Testing six moments of three qubits

X, Y, Z are Pauli matrices. Does any state have these means?
  (a) ⟨Z₁⟩ = −0.4, ⟨X₁Z₃⟩ = 0.4, ⟨Z₂X₃⟩ = 0.4, ⟨Z₂Z₃⟩ = −0.4, ⟨Y₁Z₂Y₃⟩ = 0.4, ⟨Z₁Z₂Z₃⟩ = 0.2
  (b) ⟨Z₁⟩ = 1, ⟨X₁Z₃⟩ = −0.1, ⟨Z₂X₃⟩ = −0.4, ⟨Z₂Z₃⟩ = −0.2, ⟨Y₁Z₂Y₃⟩ = −0.2, ⟨Z₁Z₂Z₃⟩ = −0.3
  (c) ⟨Z₁⟩ = 0, ⟨X₁Z₃⟩ = 0.2, ⟨Z₂X₃⟩ = −0.1, ⟨Z₂Z₃⟩ = −0.4, ⟨Y₁Z₂Y₃⟩ = −1, ⟨Z₁Z₂Z₃⟩ = −0.4
  (d) ⟨Z₁⟩ = −0.5, ⟨X₁Z₃⟩ = 0.1, ⟨Z₂X₃⟩ = 0, ⟨Z₂Z₃⟩ = 0.9, ⟨Y₁Z₂Y₃⟩ = −0.3, ⟨Z₁Z₂Z₃⟩ = −0.1

(a) For A = x₁ + x₂·iY₁Z₂ + x₃·Z₂X₃ + x₄·X₁Z₃ + x₅·iY₁Z₃ with real x, every state has ⟨A†A⟩ = xᵀMx ≥ 0. Here Mᵢⱼ is the real part of ⟨Oᵢ†Oⱼ⟩, for the operators O in A:
  M₁₁ = 1; M₁₂ = 0; M₁₃ = ⟨Z₂X₃⟩; M₁₄ = ⟨X₁Z₃⟩; M₁₅ = 0
  M₂₂ = 1; M₂₃ = 0; M₂₄ = −⟨Z₁Z₂Z₃⟩; M₂₅ = ⟨Z₂Z₃⟩
  M₃₃ = 1; M₃₄ = 0; M₃₅ = ⟨Y₁Z₂Y₃⟩
  M₄₄ = 1; M₄₅ = −⟨Z₁⟩
  M₅₅ = 1
With the given numbers, M = [[1, 0, 0.4, 0.4, 0], [0, 1, 0, −0.2, −0.4], [0.4, 0, 1, 0, 0.4], [0.4, −0.2, 0, 1, 0.4], [0, −0.4, 0.4, 0.4, 1]]. No principal 2 × 2 minor is negative. Completing squares,
  5xᵀMx = (1/5)(5x₁ + 2x₃ + 2x₄)² + (1/5)(5x₂ − x₄ − 2x₅)² + (4/25)(−x₃ + 5x₄ + 2x₅)² + (1/2225)(58x₃ + 89x₅)² + (225/89)x₃².

No square has a negative coefficient, which proves nothing by itself. But the means are those of |↑↑↑⟩ + 2|↑↑↓⟩ − |↑↓↓⟩ − 3|↓↑↓⟩ + |↓↓↑⟩ − 2|↓↓↓⟩ (with Z = 1 on ↑), of squared norm 20.

(b) With the given numbers, M = [[1, 0, −0.4, −0.1, 0], [0, 1, 0, 0.3, −0.2], [−0.4, 0, 1, 0, −0.2], [−0.1, 0.3, 0, 1, −1], [0, −0.2, −0.2, −1, 1]]. Completing squares,
  10xᵀMx = (2/5)(−2x₁ + 5x₃ − x₅)² + (1/10)(10x₂ + 3x₄ − 2x₅)² + (1/210)(42x₁ − 5x₄ − 4x₅)² + (1/99015)(943x₄ − 997x₅)² − (863/943)x₅².

The squared forms are independent, so a negative coefficient makes xᵀMx negative for some x, and no state has these means. For example, A = 1 + Z₂X₃ + 3X₁Z₃ + 3iY₁Z₃ demands 20 + 2⟨Z₂X₃⟩ + 6⟨X₁Z₃⟩ + 6⟨Y₁Z₂Y₃⟩ − 18⟨Z₁⟩ ≥ 0, but 20 + 2·(−0.4) + 6·(−0.1) + 6·(−0.2) − 18 = −0.6.

(c) With the given numbers, M = [[1, 0, −0.1, 0.2, 0], [0, 1, 0, 0.4, −0.4], [−0.1, 0, 1, 0, −1], [0.2, 0.4, 0, 1, 0], [0, −0.4, −1, 0, 1]]. Completing squares,
  10xᵀMx = (2/5)(5x₂ + 2x₄ − 2x₅)² + (1/10)(10x₁ − x₃ + 2x₄)² + (2/105)(−25x₃ + 4x₄ + 21x₅)² + (1/84840)(221x₃ + 808x₄)² − (2085/808)x₃².

No state has these means: A = iY₁Z₂ + 2Z₂X₃ + 2iY₁Z₃ demands 9 + 4⟨Z₂Z₃⟩ + 8⟨Y₁Z₂Y₃⟩ ≥ 0, but 9 + 4·(−0.4) + 8·(−1) = −0.6.

(d) With the given numbers, M = [[1, 0, 0, 0.1, 0], [0, 1, 0, 0.1, 0.9], [0, 0, 1, 0, −0.3], [0.1, 0.1, 0, 1, 0.5], [0, 0.9, −0.3, 0.5, 1]]. Completing squares,
  10xᵀMx = (1/10)(10x₁ + x₄)² + (1/10)(10x₃ − 3x₅)² + (1/10)(10x₂ + x₄ + 9x₅)² + (1/100)(41x₄ + 10x₅)² − (701/100)x₄².

No state has these means: A = 2iY₁Z₂ − Z₂X₃ + X₁Z₃ − 3iY₁Z₃ demands 15 − 4⟨Z₁Z₂Z₃⟩ − 12⟨Z₂Z₃⟩ + 6⟨Y₁Z₂Y₃⟩ + 6⟨Z₁⟩ ≥ 0, but 15 − 4·(−0.1) − 12·0.9 + 6·(−0.3) + 6·(−0.5) = −0.2.